Two bosons and an impurity in a one-dimensional trap

Two identical bosons A of mass 1 and an atom B of mass 1 move on a continuous line, each in a harmonic trap with ħ = ω = 1. Pairs repel by gδ(x − x′), with g(AA) = 10 and g(AB) = 3. E is the lowest level of odd parity of the internal motion, without the centre of mass's ½.

Bounds are rounded outwards (lower ones down, upper ones up). Gaps come from the printed numbers.

In mass-scaled coordinates this is a plane oscillator, where a pair of reduced mass μ makes a δ line of strength γ = g√μ: 10√(1/2) = 7.0711 for AA and 3√(1/2) = 2.1213 for AB. Each ordering fills a wedge of angle φ, with cos²φ = (1/2) × (1/2)/1² = 1/4 (60.00°) for AAB and cos²φ = (1/2) × (1/2)/1² = 1/4 (60.00°) for ABA. Free levels are 2, 4, 4, 6, 6, 6, 8, 8, …, and hard cores on all three pairs give 1 + 180°/60.00° in AAB, so 2 ≤ E ≤ 4.

In the free state with (1, 0) quanta along and across AA, √π V = 7.0711 + 2 × 2.1213 × 1/4 ≈ 8.132, so first order estimates 2 + 8.132/√π = 6.588, beyond even the hard-core value.

Weinstein weakens each line by letting it act on only n Hermite modes. With G their free resolvent, each negative eigenvalue of 1/γ + G(ε) is a level lifted above ε. Take ε = 3.3 and the mode x exp(−x²/2), which leaves 1.8 for the motion across. On one line G = Γ(−0.65)/2Γ(−0.15) = 0.264081. Between lines whose directions differ by θ, √π G = Σⱼ C(2j, j) 4⁻ʲ cos²ʲ⁻¹θ (cos²θ − 2j sin²θ)/(2j + 2 − ε):
AA and AB, θ = 60.00°: √(1/4) × [−1/1.3 − (5/8)/0.7 − (33/128)/2.7 − (85/1024)/4.7 − 0.0246/6.7 + …], so the whole series gives G = −0.502111
AB and the other AB, θ = 180° − 60.00°: −√(1/4) × [−1/1.3 − (5/8)/0.7 − (33/128)/2.7 − (85/1024)/4.7 − 0.0246/6.7 + …], so G = 0.502111.
On AA and the normalized sum of the AB modes (whose coupling to AA gains √2), 1/γ + G = [[0.141421 + 0.264081, −0.710092], [−0.710092, 0.471405 + 0.264081 + 0.502111]], with eigenvalues −0.0014 and 1.64. Of one free level under 3.3, none can stay, so E ≥ 3.3. At 3.35, [[0.455, −0.727], [−0.727, 1.299]] lifts zero of one, too few.

Rayleigh–Ritz with polynomials in each wedge's polar coordinates gives upper bounds. Gaps are relative to the shift from 2, about 1.42.
n | trial functions | lower | upper | gap | time
1 | hard cores | 3.30 | 4.00 | 49% | 70 ms
2 | 12 | 3.409 | 3.433 | 1.7% | 70 ms
4 | 40 | 3.41575 | 3.41641 | 0.046% | 90 ms
8 | 84 | 3.416315 | 3.416396 | 0.0057% | 0.12 s
16 | 180 | 3.416383 | 3.416396 | 0.00092% | 0.23 s
32 | 288 | 3.4163935 | 3.4163954 | 0.00013% | 0.54 s
So 3.4163935 ≤ E ≤ 3.4163954. Eight modes give 2.279 without AA (whose trial ⟨V⟩ is 0.204) and 2.850 without AB (whose trial ⟨V⟩ is 0.233).

The same methods enclose the other low levels of this symmetry.
level | free | bounds (lower at n = 8) | all cores hard
second | 4 | [5.33190, 5.33224] | 3 + 180°/60.00° ≈ 6.000 in AAB
third | 4 | [5.704151, 5.704159] | 1 + 360°/60.00° ≈ 7.000 in AAB
fourth | 6 | [6.794096, 6.794098] | 1 + 360°/60.00° ≈ 7.000 in ABA
fifth | 6 | [7.26701, 7.26790] | 5 + 180°/60.00° ≈ 8.000 in AAB
sixth | 6 | [7.637146, 7.637188] | 3 + 360°/60.00° ≈ 9.000 in AAB

Scaling all couplings:
g(AA), g(AB) | lower at n = 16 | upper
1, 0.3 | 2.3762299 | 2.3762303
5, 1.5 | 3.0817453 | 3.0817526
20, 6 | 3.670576 | 3.670589
100, 30 | 3.929029 | 3.929040